Effective mass along ∇x from the ground state's density, in a centred rectangular lattice with plane group c2mm

In the infinite continuum, H = −∇² + (∇²√ρ)/√ρ has ground state √ρ, where

ρ = 1 − 0.4 C₁ + 0.4 C₂ + 0.3 C₃
C₁ = cos x cos y
C₂ = cos 2y
C₃ = cos 2x

The coordinates are the phases of the reciprocal basis vectors, in which ∇² = ∂x² + 0.75∂y². For small k along ∇x the lowest band is φ|k|². Bound φ = m/m*, which is also a mean-field condensate's superfluid fraction at this density.

Bounds are rounded outwards (lower ones down, upper ones up). Percentages come from the printed numbers.

For periodic u, the state √ρ exp(iκ(x + u)) has energy κ²J, where J = ⟨ρ|∇(x + u)|²⟩ is a mean over the cell. The best u is exact to order κ², so φ = min J. Subdivision and a term-by-term estimate prove 0.29 ≤ ρ ≤ 2.1, so φ ≥ 0.29. By Cauchy–Schwarz, any conserved current also gives a lower bound. A uniform one gives φ ≥ 1/⟨1/ρ⟩ ≥ 0.83, and straight streamlines (Leggett) the mean of each line's harmonic mean, φ ≥ 0.92. At fixed x, ρ averages to 1 + 0.3 cos 2x, so the best u(x) gives the harmonic mean of that, φ ≤ 0.954.

Any u has a residual r = ∇·ρ∇(x + u), and correcting it would lower J by exactly ⟨r (−∇·ρ∇)⁻¹ r⟩. Replacing ρ there by its extremes puts the minimum between J − R/0.29 and J − R/2.1, where R = ⟨r (−∇²)⁻¹ r⟩. These six waves are needed, with −∇²f = tf:

wave | t | mean square
f₁ = sin x cos y | 1.75 | 1/4
f₂ = sin 2x | 4 | 1/2
f₃ = sin 2x cos 2y | 7 | 1/4
f₄ = sin x cos 3y | 7.75 | 1/4
f₅ = sin 3x cos y | 9.75 | 1/4
f₆ = sin 4x | 16 | 1/2

∇x·∇C₁ = −f₁, ∇x·∇C₂ = 0 and ∇x·∇C₃ = −2 f₂. So u = 0 has r = 0.4 f₁ − 0.6 f₂ and R = 0.4²×(1/4)/1.75 + 0.6²×(1/2)/4 ≈ 0.067857, giving 0.766 ≤ φ ≤ 0.968, which gains nothing from below. Next vary u in f₁ and f₂.

−∇·(C₁∇f₁) = (1/2) f₂ + (7/8) f₃
−∇·(C₂∇f₁) = (1/8) f₁ + (13/8) f₄
−∇·(C₃∇f₁) = (1/8) f₁ + (15/8) f₅
−∇·(C₁∇f₂) = f₁ + 3 f₅
−∇·(C₂∇f₂) = 4 f₃
−∇·(C₃∇f₂) = 4 f₆

With coefficients c₁ and c₂, J = 1 − 0.2 c₁ + 0.6 c₂ + 0.459375 c₁² − 0.2 c₁c₂ + 2 c₂². Near its minimum, u = 0.19 f₁ − 0.14 f₂ has J ≈ 0.9391 and
r = −0.005125 f₁ − 0.002 f₂ + 0.2905 f₃ − 0.1235 f₄ − 0.274875 f₅ + 0.168 f₆.
Then R ≈ 0.00633 (its largest parts being 48% from f₃, 31% from f₅ and 14% from f₆), so 0.917 ≤ φ ≤ 0.937. The best u has the symmetry of ∇x·∇ρ, and all such waves up to a cutoff give:

symmetrized waves in u | J ≤ | φ ≥ | φ ≤ | width/(1 − φ) | time
2 with t ≤ 4 | 0.940 | 0.917 | 0.937 | 30% | 0.7 ms
5 with t ≤ 9.75 | 0.9341 | 0.9296 | 0.9335 | 5.8% | 0.6 ms
11 with t ≤ 25.75 | 0.93250 | 0.93203 | 0.93244 | 0.61% | 0.5 ms
25 with t ≤ 55.75 | 0.932334 | 0.932317 | 0.932332 | 0.022% | 0.8 ms
56 with t ≤ 124 | 0.93232680 | 0.93232663 | 0.93232678 | 0.00022% | 1 ms

So 1.07258530 ≤ m*/m ≤ 1.07258548. Second order in ρ − 1 gives 1 − 0.067857, which is provably too low, by about 0.27% of 1 − φ. Along ∇y, φ lies in [0.8990, 0.8991], so that direction is heavier.

Changing the modulation gives:

ρ | second order | certified φ
1 − 0.2 C₁ + 0.2 C₂ + 0.15 C₃ | 0.9830 | [0.9835, 0.9836]
1 + 0.2 C₁ − 0.2 C₂ − 0.15 C₃ | 0.9830 | [0.9812, 0.9813]
1 + 0.4 C₂ + 0.3 C₃ | 0.9550 | [0.9512, 0.9513]
1 − 0.4 C₁ + 0.3 C₃ | 0.9321 | [0.9357, 0.9358]
1 − 0.4 C₁ + 0.4 C₂ | 0.9771 | [0.9766, 0.9767]